Lower bounds from smaller clusters, for charges (+3, −2, −2, +2, −1) of masses (10, 10, 10, 1, 1)

Five point charges move in continuous three-dimensional space, with H = Σ pᵢ²/2mᵢ + Σᵢ<ⱼ qᵢqⱼ/rᵢⱼ and ħ = 1. Particles 1 to 5 have charges +3, −2, −2, +2, −1 and masses 10, 10, 10, 1, 1. E is the bottom of the spectrum, at zero total momentum, with identical particles symmetric in space. Labels such as 12 name groups of particles. Bound E by splitting H.

Bounds are rounded outwards (lower ones down, upper ones up). Gaps, and percentages of them, come from the printed numbers.

If H is split into pieces, E is at least the sum of their ground energies. An attraction −g/r with kinetic energy νk²/2, where the momentum k is conjugate to the separation, has the ground energy −g²/(2ν). An isolated pair has ν = 1/mᵢ + 1/mⱼ:
attracting pairs | g | ν | energy alone
12, 13 | 6 | 0.2 | −90
15 | 3 | 1.1 | −45/11
24, 34 | 4 | 1.1 | −80/11
45 | 2 | 2 | −1

Drop the repulsions (14, 23, 25, 35) and divide each particle's kinetic energy equally among its attractions. Rounded down, the pairs get ν₁₂ = ν₁₃ = 1/12; ν₁₅ = 8/15; ν₂₄ = ν₃₄ = 0.3833; ν₄₅ = 5/6, so E ≥ −½[2 × 36/(1/12) + 9/(8/15) + 2 × 16/0.3833 + 4/(5/6)] ≥ −484.59. Better, particle 1 gives 0.5 to 12 and 0.5 to 13; 2 gives all to 12; 3 gives all to 13; 4 gives 0.5 to 24 and 0.5 to 34; 5 gives 0.6 to 15 and 0.4 to 45. Then ν₁₂ = ν₁₃ = 0.15; ν₁₅ = 0.6; ν₂₄ = ν₃₄ = 0.5; ν₄₅ = 0.4, and E ≥ −½[2 × 36/0.15 + 9/0.6 + 2 × 16/0.5 + 4/0.4] = −284.50.

At zero total momentum p₁ can be eliminated, and any combination Σcₙpₙ with cⱼ − cᵢ = 1 (and c₁ = 0) is conjugate to the separation of i and j. A semidefinite program picks
k₁₂ = p₂ + 0.27p₃ + 0.464p₄ + 0.408p₅, ν₁₂ = 0.1858
k₁₃ = 0.27p₂ + p₃ + 0.464p₄ + 0.408p₅, ν₁₃ = 0.1858
k₁₅ = 0.007p₂ + 0.007p₃ + 0.036p₄ + p₅, ν₁₅ = 0.709
k₂₄ = −0.03p₂ + 0.011p₃ + 0.97p₄ + 0.093p₅, ν₂₄ = 0.527
k₃₄ = 0.011p₂ − 0.03p₃ + 0.97p₄ + 0.093p₅, ν₃₄ = 0.527
k₄₅ = −0.001p₂ − 0.001p₃ − 0.221p₄ + 0.779p₅, ν₄₅ = 0.526
To three decimals, Σνk² is 0.2p₂² + 0.2p₃² + 1.098p₄² + 1.099p₅² + 0.2p₂·p₃ + 0.2p₂·p₄ + 0.2p₂·p₅ + 0.2p₃·p₄ + 0.2p₃·p₅ + 0.201p₄·p₅, and twice the kinetic energy is 0.2p₂² + 0.2p₃² + 1.1p₄² + 1.1p₅² + 0.2p₂·p₃ + 0.2p₂·p₄ + 0.2p₂·p₅ + 0.2p₃·p₄ + 0.2p₃·p₅ + 0.2p₄·p₅. Unrounded, the latter minus the former is positive semidefinite. So E ≥ −½[2 × 36/0.1858 + 9/0.709 + 2 × 16/0.527 + 4/0.526] ≥ −234.27.

A triple can also keep part of a repulsion. Each takes a positive part of the kinetic form, which fixes its three ν (rounded here, with their shares of the isolated values; the rest of each is spent in triples that lack that pair). Its energy is at least inf (hφ)/φ for its Hamiltonian h and any φ > 0 (Barta). Here log φ is a polynomial of 255 terms in compactified distances, and Bernstein expansions verify the infimum. With optimized shares:
123: potential −4.68/r₁₂ − 4.68/r₁₃ + 4/r₂₃, with ν₁₂ = 0.1482 (74%), ν₁₃ = 0.1482 (74%), ν₂₃ = 0.1145 (57%). Its pair 12 alone would have −73.89, and the triple is above −85.906.
125 (and likewise 135): potential −0.24/r₁₂ − 1.5/r₁₅ + 1.26/r₂₅, with ν₁₂ = 0.009225 (4.6%), ν₁₅ = 0.349645 (32%), ν₂₅ = 0.309416 (28%). Its pair 15 alone would have −3.218, and the triple is above −3.521.
124 (and likewise 134): potential −1.08/r₁₂ − 3.56/r₂₄ + 3/r₁₄, with ν₁₂ = 0.04213 (21%), ν₂₄ = 0.44179 (40%), ν₁₄ = 0.33612 (31%). Its pair 24 alone would have −14.34, and the triple is above −14.575.
245 (and likewise 345): potential −0.44/r₂₄ − 1/r₄₅ + 0.74/r₂₅, with ν₂₄ = 0.1420 (13%), ν₄₅ = 0.5615 (28%), ν₂₅ = 0.1443 (13%). Its pair 45 alone would have −0.890, and the triple is above −0.911.
No attraction goes to 234 or 145. So E ≥ −85.906 − 2 × 3.521 − 2 × 14.575 − 2 × 0.911 ≥ −123.92.

From above, 300 correlated Gaussians give E ≤ −119.96, in ball arithmetic. Relative to that energy:
pieces | E ≥ | gap | seconds
pairs, equal shares | −484.59 | 304% | –
pairs, tuned shares | −284.50 | 137% | –
pairs, mixed momenta | −234.27 | 95% | 0.05
triples | −123.92 | 3.3% | 100
Thus −123.92 ≤ E ≤ −119.96, from the row for triples. Triples close 97% of the gap that pairs leave.

The rest is uncertified. The triples' own trial energies add up to −122.43, so up to about 38% of their gap comes from bounding them, and the rest from the splitting. With the repulsions dropped, the best triples would give about −230. In the Gaussian state the repulsion is 11.6 (14), 54.8 (23) and 2.84 (25, 35), or 61% of the pairs' gap of 114.31. Each triple's mean in that state exceeds its bound. The last column is the loss, relative to |E|, of the best splitting without that triple and its copies.
triple | mean | excess, over all copies | loss without it
123 | −84.985 | 0.921 | 60%
125 (×2) | −3.059 | 0.924 | 3.3%
124 (×2) | −13.697 | 1.756 | 20%
245 (×2) | −0.731 | 0.360 | 1.2%

The relaxations' optimal ⟨1/r⟩, beside the Gaussian state's:
pairs | coupling | pairs' optimum | triples' optimum | Gaussians
12, 13 | −6 | 32.3 | 24 | 24.2
14 | +6 | dropped | 1.6 | 1.93
15 | −3 | 4.23 | 1.1 | 0.712
23 | +4 | dropped | 12 | 13.7
24, 34 | −4 | 7.59 | 2.3 | 1.95
25, 35 | +2 | dropped | 0.71 | 0.711
45 | −2 | 3.80 | 1.3 | 0.783